Bose–Hubbard model on the face-centred cubic lattice at filling 3/4

Each site of the infinite face-centred cubic lattice holds any number of bosons, n = b†b. A site has 12 neighbours.
H = −Σ_⟨ij⟩ K_ij + Σ u_i, with K_ij = b_i†b_j + h.c. and u = 10n(n − 1).
Bound e, the lowest energy per site at mean density ⟨n⟩ = 3/4.

Bounds and percentage ranges are rounded outwards (lower ends down, upper ends up), and the tail's coefficients down. Gaps and other percentages come from the printed numbers.

Anderson's bound writes H as a sum of overlapping cluster Hamiltonians h, each at least its lowest level. A chemical potential handles the density: replacing u by v = u + 4n shifts e by 3. Each h conserves N = Σ n, so small N can be diagonalized (levels at or near the minimum are rounded down, to certified floors). For the tail of large N, h is bounded by a sum of one-site floors, since ±K_ij ≤ n_i + n_j.
A bond has h = −K₁₂ + (1/12)(v₁ + v₂). On |1, 1⟩, |2, 0⟩ (symmetrized) it is [2/3, −2; −2, 7/3]. For N = 0…2 the lowest levels are 0, −0.6667, −0.6667. For whole n the floor is (5/6)n² − 1.5n ≥ n − 5/3 on each end, so h ≥ N − 10/3, which is at least −0.3334 from N = 3 on. So e ≥ −3 + 6 × (−0.6667) ≥ −7.001.

For the star of bonds around a site, let h be 0.53u + 0.98n at the centre, plus the mean of 0.47u + 1.43n − 6K over its 12 neighbours. For N = 0…13 the lowest levels are 0, −1.235, −1.971, −2.522, −2.955, −3.297, −3.56, −3.754, −3.882, −3.9456, −3.946, −3.882, −3.753, −3.557, and none is below −3.293 from there to N = 25. For whole n the floor is 5.3n² − 10.32n ≥ n − 6.02 on the centre and (47/120)n² − 0.7725n ≥ n − 1.9784 on each of 12 tips, so h ≥ N − 29.7608, which is at least −3.7608 from N = 26 on. The stars add up to H with u replaced by u + 2.41n, so e ≥ −1.8075 − 3.946 ≥ −5.754.

Trial states bound e from above. The best Gutzwiller product of one-site states that was found has probabilities P(0), P(1), … ≈ 0.359, 0.538, 0.098, 0.005, <0.001, … with |⟨b⟩| = 0.80. From its unrounded amplitudes, on-site energy 2.2771 and hopping −7.7616 give e ≤ −5.484. Products of clusters of 2 sites, holding 1/12 of the bonds, give −5.489. Those of 3 sites, holding 1/6 of the bonds, give −5.494. Those of 4 sites, holding 1/4 of the bonds, give −5.500.

In the table, a cluster's bonds first have equal weights within a class, each with its share of its ends. Then each u, n and bond gets its own weight. The chemical potential is optimized for every entry. Sectors up to the listed N are certified one by one, on symmetric states, which hold the lowest level by Perron–Frobenius. A 4-clique is four mutually bonded sites, and also counts as two triangles on one bond. Gaps from the reweighted bounds to −5.500 are relative to T = 7.76, the size of the hopping energy in the cluster product.
clusters | sites | N ≤ | states in the largest sector | e ≥ (equal) | e ≥ (reweighted) | gap | seconds
bonds | 2 | 24 | 13 | −7.001 | −7.001 | 19% | 0.07
triangles | 3 | 6 | 7 | −6.591 | −6.591 | 14% | 0.04
4-cliques | 4 | 7 | 11 | −6.426 | −6.426 | 12% | 0.04
two triangles on one bond | 4, 4, 4 | 7 | 40 | −6.436 | −6.427 | 12% | 0.3
stars | 13 | 30 | 24064 | −5.757 | −5.754 | 3.3% | 12

Once averaged over the lattice's symmetries, a state has the same ⟨n⟩, ⟨u⟩ and ⟨K⟩ throughout each class, and reweighting exploits that. The optimum of the equally weighted stars has these uncertified averages:
part | averages | its best share of the class's u or K
α: 1 site of degree 12 | ⟨n⟩ = 0.74, ⟨u⟩ = 2.148 | 0.53
β: 12 sites of degree 1 | ⟨n⟩ = 0.76, ⟨u⟩ = 2.076 | 0.47
12 bonds α–β | ⟨K⟩ = 1.31 | 1.00
After reweighting, ⟨u⟩ = 2.116 on sites and ⟨K⟩ = 1.31 on bonds. Leaving the weights of n or of u unoptimized gives −5.757 or −5.756. With all weights free, also making equivalent sites agree on every P(n) up to n = 4 adds nothing visible. At the reweighted optimum (−5.754) the 13-site cluster has N = 9 and 10 with weights 0.25 and 0.75, and P(n) ≈ 0.352, 0.550, 0.094, 0.004, <0.001, … on a site of degree 12, against 0.358, 0.539, 0.098, 0.005, <0.001, … in the cluster product. Thus −5.754 ≤ e ≤ −5.500, and the Gutzwiller bound is too high by 0.20% to 3.5% of T.

With the hopping scaled by s, using reweighted 4-cliques:
s | e ≥ | Gutzwiller e ≤ | its largest |⟨b⟩|
1/4 | −1.050 | −0.730 | 0.56
1/2 | −2.598 | −1.955 | 0.70
3/4 | −4.437 | −3.611 | 0.77
5/4 | −8.498 | −7.470 | 0.82
3/2 | −10.618 | −9.522 | 0.83
2 | −14.941 | −13.740 | 0.84
As e is concave in s, the true hopping energy at s = 1 is at least (−14.941 + 5.5)/1 = −9.441 and at most (−5.5 + 1.05)/0.75 < −5.933.